Which excitation classes a density-matrix bound needs: borepin (C₆H₇B), (8e, 9o)

The model geometry is planar C2v, with these bond lengths in Å: B–C1, B–C6 1.53; C1–C2, C5–C6 1.36; C2–C3, C4–C5 1.41; C3–C4 1.37; B–H1 1.18; C1–H2, C6–H7 1.09; C2–H3, C5–H6 1.09; C3–H4, C4–H5 1.09. Angles: C6–B–C1 123°, C2–C1–B 129°, H2–C1–B 117°, H3–C2–C1 118°, H4–C3–C2 114°. H is the Coulomb Hamiltonian of 8 electrons in the 9 natural orbitals of a ¹A₁ CASSCF/6-31G solution, with 20 inner orbitals (11 a₁, 9 b₂) kept full. This finite model is defined by its integrals in double precision, and its lower bounds say nothing about the continuum.

Orbitals (C2v labels; main atomic weights):
1 (a₁): σ(B–H1); H1 1s 50%, B 2p 35%
2 (b₁): π(C–C); C3/C4 2p 44%, C2/C5 2p 34%
3 (a₂): π(C–C); C2/C5 2p 55%, C1/C6 2p 36%
4 (b₁): π(B–C, C–C); C3/C4 2p 45%, C1/C6 2p 38%
5 (a₂): mixed π; C1/C6 2p 47%, C3/C4 2p 44%
6 (b₁): π*(C–C); C2/C5 2p 61%, C1/C6 2p 19%
7 (a₂): π*(C–C); C3/C4 2p 47%, C2/C5 2p 35%
8 (a₁): σ*(B–H1); H1 1s 48%, B 2p 27%
9 (b₁): π*(B–C); B 2p 74%, C1/C6 2p 24%

The determinant Φ with occupations |222200000⟩ lies at −255.8439 hartree. E is H's lowest singlet eigenvalue, in millihartree (mEh) from there, and −E will be called the correlation energy. If operators are sorted by whether each index is filled or empty in Φ, which classes tighten the lower bound?

Energy bounds are rounded outwards (lower ones down, upper ones up). The gaps and percentages that follow come from the printed numbers.

⟨H⟩ is linear in the one- and two-electron density matrices (the moments), so its minimum under conditions that every state obeys is a lower bound, here certified in interval arithmetic. The minimizing moments are called the optimum. With annihilators a, occupations n = a†a and their total N, ⟨B†B⟩ ≥ 0 for any linear combination B of monomials aa (D), a†a† (Q) or a†a (G). For aaa (T1) or a†aa (T2), the three-electron terms cancel in ⟨B†B + BB†⟩ ≥ 0. The moments are spin-invariant, and obey the sum rules ⟨X(N − 8)⟩ = ⟨XS_z⟩ = 0 for X = 1 or a†a.

Full CI (1,408 ¹A₁ functions) gives a state Ψ with the leading weights |222200000⟩ 0.855, |222020000⟩ 0.031, |221111000⟩ 0.030, |212110100⟩ 0.018, |220202000⟩ 0.011, |211201100⟩ 0.010 and occupations 1.983, 1.945, 1.905, 1.864, 0.144, 0.086, 0.048, 0.016, 0.010. Ψ proves E ≤ −100.986 and is numerically exact, so a lower bound's gap to that is its own slack. DQG gives E ≥ −115.64 in 0.2 s, a gap of 14.654 mEh, or 15% of the correlation energy.

Write o for an annihilator on the filled orbitals 1, 2, 3 and 4, and v for one on the empty 5, 6, 7, 8 and 9. The column Φ has ⟨B†B⟩, or ⟨B†B + BB†⟩, in Φ for a monomial B on distinct spin orbitals. Moments are uncertified. Barring one class of monomials from the B of DQG gives:
class | monomials | Φ | E ≥ without it | factor on the gap
oo (D) | C(8,2) = 28 | 1 | −124.7 | ×1.62
ov (D) | 8×10 = 80 | 0 | −126.9 | ×1.77
vv (D) | C(10,2) = 45 | 0 | −125.9 | ×1.70
o†o† (Q) | C(8,2) = 28 | 0 | −119.05 | ×1.23
o†v† (Q) | 8×10 = 80 | 0 | −117.27 | ×1.11
v†v† (Q) | C(10,2) = 45 | 1 | −119.01 | ×1.23
o†o (G) | 8×8 = 64 | 0 | −370 | ×18.4
o†v (G) | 8×10 = 80 | 0 | −254.9 | ×10.5
v†o (G) | 10×8 = 80 | 1 | −219.7 | ×8.10
v†v (G) | 10×10 = 100 | 0 | −421 | ×21.8

Without ov, the optimum violates D, for example on orbitals 4 [π(B–C, C–C)] and 9 [π*(B–C)]. For B = a₉↓a₄↑, B†B = n₄↑n₉↓ has the mean 0.002 in Ψ, but −0.007 in that optimum.

Without o†o†, the optimum violates Q, for example on orbitals 3 [π(C–C)], 4 [π(B–C, C–C)] and 5 [mixed π]. Take B₁ = a†₅↑a†₅↓, B₂ = a†₄↑a†₄↓ and B₃ = a†₃↑a†₃↓.
rounded mean of | Ψ | optimum
B₁†B₁ = (1−n₅↑)(1−n₅↓) = 1 − n₅↑ − n₅↓ + n₅↑n₅↓ | 0.898 | 0.898
B₂†B₂ = (1−n₄↑)(1−n₄↓) = 1 − n₄↑ − n₄↓ + n₄↑n₄↓ | 0.040 | 0.043
B₃†B₃ = (1−n₃↑)(1−n₃↓) = 1 − n₃↑ − n₃↓ + n₃↑n₃↓ | 0.022 | 0.027
B₁†B₂ = a₅↓a₅↑a†₄↑a†₄↓ = a†₄↑a†₄↓a₅↓a₅↑ | −0.173 | −0.185
B₁†B₃ = a₅↓a₅↑a†₃↑a†₃↓ = a†₃↑a†₃↓a₅↓a₅↑ | −0.065 | −0.092
B₂†B₃ = a₄↓a₄↑a†₃↑a†₃↓ = a†₃↑a†₃↓a₄↓a₄↑ | 0.017 | −0.003
For B = B₁ + 3B₂ + 2B₃, the last column gives ⟨B†B⟩ = 0.898 + 9×0.043 + 4×0.027 − 6×0.185 − 4×0.092 − 12×0.003 = −0.121, against 0.252 in Ψ.

Without v†v, the optimum violates G, for example on orbitals 3 [π(C–C)], 5 [mixed π] and 9 [π*(B–C)]. Take B₁ = a†₅↑a₉↓ and B₂ = a†₃↑a₉↓.
rounded mean of | Ψ | optimum
B₁†B₁ = (1−n₅↑)n₉↓ = n₉↓ − n₅↑n₉↓ | 0.004 | 0.106
B₂†B₂ = (1−n₃↑)n₉↓ = n₉↓ − n₃↑n₉↓ | 0.000 | 0.052
B₁†B₂ = −n₉↓a†₃↑a₅↑ | 0.000 | 0.207
In the last column the cross term's size exceeds the Cauchy–Schwarz limit √(0.106×0.052) = 0.074. For B = B₁ − B₂, ⟨B†B⟩ = 0.106 + 0.052 − 2×0.207 = −0.256, against 0.004 in Ψ.

Now add one three-index class to DQG. An eigenvalue is the least value of a condition's mean square over B with coefficients of norm 1, here at the DQG optimum (– if above −10⁻⁵).
class | monomials | Φ | eigenvalue | E ≥ | gap closed
ooo (T1) | C(8,3) = 56 | 1 | – | −115.64 | 0%
oov (T1) | C(8,2)×10 = 280 | 0 | −0.0076 | −114.39 | 8.5%
ovv (T1) | 8×C(10,2) = 360 | 0 | −0.0088 | −112.56 | 21%
vvv (T1) | C(10,3) = 120 | 1 | – | −115.64 | 0%
o†oo (T2) | 8×C(8,2) = 224 | 0 | −0.0055 | −115.46 | 1.2%
o†ov (T2) | 8×8×10 = 640 | 0 | −0.012 | −113.40 | 15%
o†vv (T2) | 8×C(10,2) = 360 | 1 | – | −115.64 | 0%
v†oo (T2) | 10×C(8,2) = 280 | 1 | – | −115.64 | 0%
v†ov (T2) | 10×8×10 = 800 | 0 | −0.012 | −112.95 | 18%
v†vv (T2) | 10×C(10,2) = 450 | 0 | −0.0039 | −115.45 | 1.3%

Within ovv, the DQG optimum violates T1, for example on orbitals 2, 3 [π(C–C)], 5 [mixed π] and 6, 7 [π*(C–C)]. Take B₁ = a₆↑a₅↑a₂↑, B₂ = a₇↑a₆↑a₂↑ and B₃ = a₇↑a₅↑a₃↑ (braces are anticommutators).
rounded mean of | Ψ | DQG
{B₁†, B₁} = n₂↑n₅↑n₆↑ + (1−n₂↑)(1−n₅↑)(1−n₆↑) = 1 − n₂↑ − n₅↑ − n₆↑ + n₂↑n₅↑ + n₂↑n₆↑ + n₅↑n₆↑ | 0.0132 | 0.0096
{B₂†, B₂} = n₂↑n₆↑n₇↑ + (1−n₂↑)(1−n₆↑)(1−n₇↑) | 0.0111 | 0.0088
{B₃†, B₃} = n₃↑n₅↑n₇↑ + (1−n₃↑)(1−n₅↑)(1−n₇↑) | 0.0183 | 0.0084
{B₁†, B₂} = −[n₂↑n₆↑ − (1−n₂↑)(1−n₆↑)]a†₅↑a₇↑ = (1 − n₂↑ − n₆↑)a†₅↑a₇↑ | 0.0007 | 0.0053
{B₁†, B₃} = [n₅↑ + (1−n₅↑)]a†₂↑a†₆↑a₇↑a₃↑ = a†₂↑a†₆↑a₇↑a₃↑ | −0.0100 | −0.0096
{B₂†, B₃} = [n₇↑ + (1−n₇↑)]a†₂↑a†₆↑a₅↑a₃↑ = a†₂↑a†₆↑a₅↑a₃↑ | 0.0066 | 0.0062
For B = B₁ − B₂ + B₃, the last column gives ⟨B†B + BB†⟩ = 0.0096 + 0.0088 + 0.0084 − 2×0.0053 − 2×0.0096 − 2×0.0062 = −0.0154, against 0.0080 in Ψ. Alone, this 3×3 block gives E ≥ −115.41, closing 1.6% of the gap.

Two classes in the same B also bring their cross terms. The best six of the 21 pairs within T1 or T2:
pair | their separate shares | E ≥ | gap closed
oov with ovv | 8.5% and 21% | −109.37 | 43%
o†ov with v†ov | 15% and 18% | −109.92 | 39%
o†ov with v†vv | 15% and 1.3% | −110.66 | 34%
o†vv with v†ov | 0% and 18% | −111.01 | 32%
o†oo with v†ov | 1.2% and 18% | −111.18 | 30%
ooo with ovv | 0% and 21% | −111.45 | 29%

Across oov and ovv, the DQG optimum violates T1, for example on orbitals 1 [σ(B–H1)], 3 [π(C–C)], 4 [π(B–C, C–C)], 5 [mixed π], 6 [π*(C–C)] and 9 [π*(B–C)]. Take B₁ = a₅↑a₃↑a₁↑, B₂ = a₉↑a₆↑a₁↑ and B₃ = a₉↑a₄↑a₁↑.
rounded mean of | Ψ | DQG
{B₁†, B₁} = n₁↑n₃↑n₅↑ + (1−n₁↑)(1−n₃↑)(1−n₅↑) = 1 − n₁↑ − n₃↑ − n₅↑ + n₁↑n₃↑ + n₁↑n₅↑ + n₃↑n₅↑ | 0.0479 | 0.0472
{B₂†, B₂} = n₁↑n₆↑n₉↑ + (1−n₁↑)(1−n₆↑)(1−n₉↑) | 0.0075 | 0.0043
{B₃†, B₃} = n₁↑n₄↑n₉↑ + (1−n₁↑)(1−n₄↑)(1−n₉↑) | 0.0023 | 0.0013
{B₁†, B₂} = [n₁↑ + (1−n₁↑)]a†₃↑a†₅↑a₉↑a₆↑ = a†₃↑a†₅↑a₉↑a₆↑ | −0.0007 | −0.0027
{B₁†, B₃} = [n₁↑ + (1−n₁↑)]a†₃↑a†₅↑a₉↑a₄↑ = a†₃↑a†₅↑a₉↑a₄↑ | −0.0051 | −0.0084
{B₂†, B₃} = [n₁↑n₉↑ − (1−n₁↑)(1−n₉↑)]a†₆↑a₄↑ = −(1 − n₁↑ − n₉↑)a†₆↑a₄↑ | 0.0001 | −0.0017
For B = B₁ + 2B₂ + 4B₃, the last column gives ⟨B†B + BB†⟩ = 0.0472 + 4×0.0043 + 16×0.0013 − 4×0.0027 − 8×0.0084 − 16×0.0017 = −0.0200, against 0.0727 in Ψ. Alone, this 3×3 block gains next to nothing.

Across o†ov and v†ov, the DQG optimum violates T2, for example on orbitals 1 [σ(B–H1)], 3 [π(C–C)], 5 [mixed π] and 8 [σ*(B–H1)]. Take B₁ = a†₃↓a₈↓a₁↑ and B₂ = a†₅↑a₈↑a₁↑.
rounded mean of | Ψ | DQG
{B₁†, B₁} = n₁↑(1−n₃↓)n₈↓ + (1−n₁↑)n₃↓(1−n₈↓) = n₃↓ − n₁↑n₃↓ + n₁↑n₈↓ − n₃↓n₈↓ | 0.0008 | 0.0004
{B₂†, B₂} = n₁↑(1−n₅↑)n₈↑ + (1−n₁↑)n₅↑(1−n₈↑) | 0.0001 | −0.0001
{B₁†, B₂} = −[n₁↑ + (1−n₁↑)]a†₅↑a†₈↓a₈↑a₃↓ = −a†₅↑a†₈↓a₈↑a₃↓ | 0.0000 | −0.0008
The last column's −0.0001 for B₂ is already impossible, and the cross term makes it worse. For B = B₁ + B₂, ⟨B†B + BB†⟩ = 0.0004 − 0.0001 − 2×0.0008 = −0.0013, against 0.0009 in Ψ. Alone, this 2×2 block gains next to nothing.

From the best pair, classes are added according to the eigenvalue that they expose at the last optimum.
added | eigenvalue | spin-adapted operators | E ≥ | gap over −E | DQG gap closed | seconds
oov, ovv | −0.012 | 250 | −109.37 | 8.3% | 43% | 0.3
vvv | −0.0060 | 300 | −106.31 | 5.3% | 64% | 0.4
ooo | −0.0023 | 324 | −105.75 | 4.7% | 67% | 0.4
v†ov | −0.0025 | 624 | −105.35 | 4.3% | 70% | 0.6
o†oo | −0.0011 | 712 | −105.17 | 4.1% | 71% | 0.7
o†vv | −0.0023 | 852 | −104.52 | 3.5% | 76% | 1.0
o†ov | −0.0013 | 1092 | −103.81 | 2.8% | 81% | 1.9
v†vv | −0.0013 | 1267 | −102.621 | 1.6% | 89% | 2.6
v†oo | −0.00057 | 1377 | −101.631 | 0.64% | 96% | 3.5

With 18% of the operators, oov and ovv bring 45% of what all of T1 and T2 bring.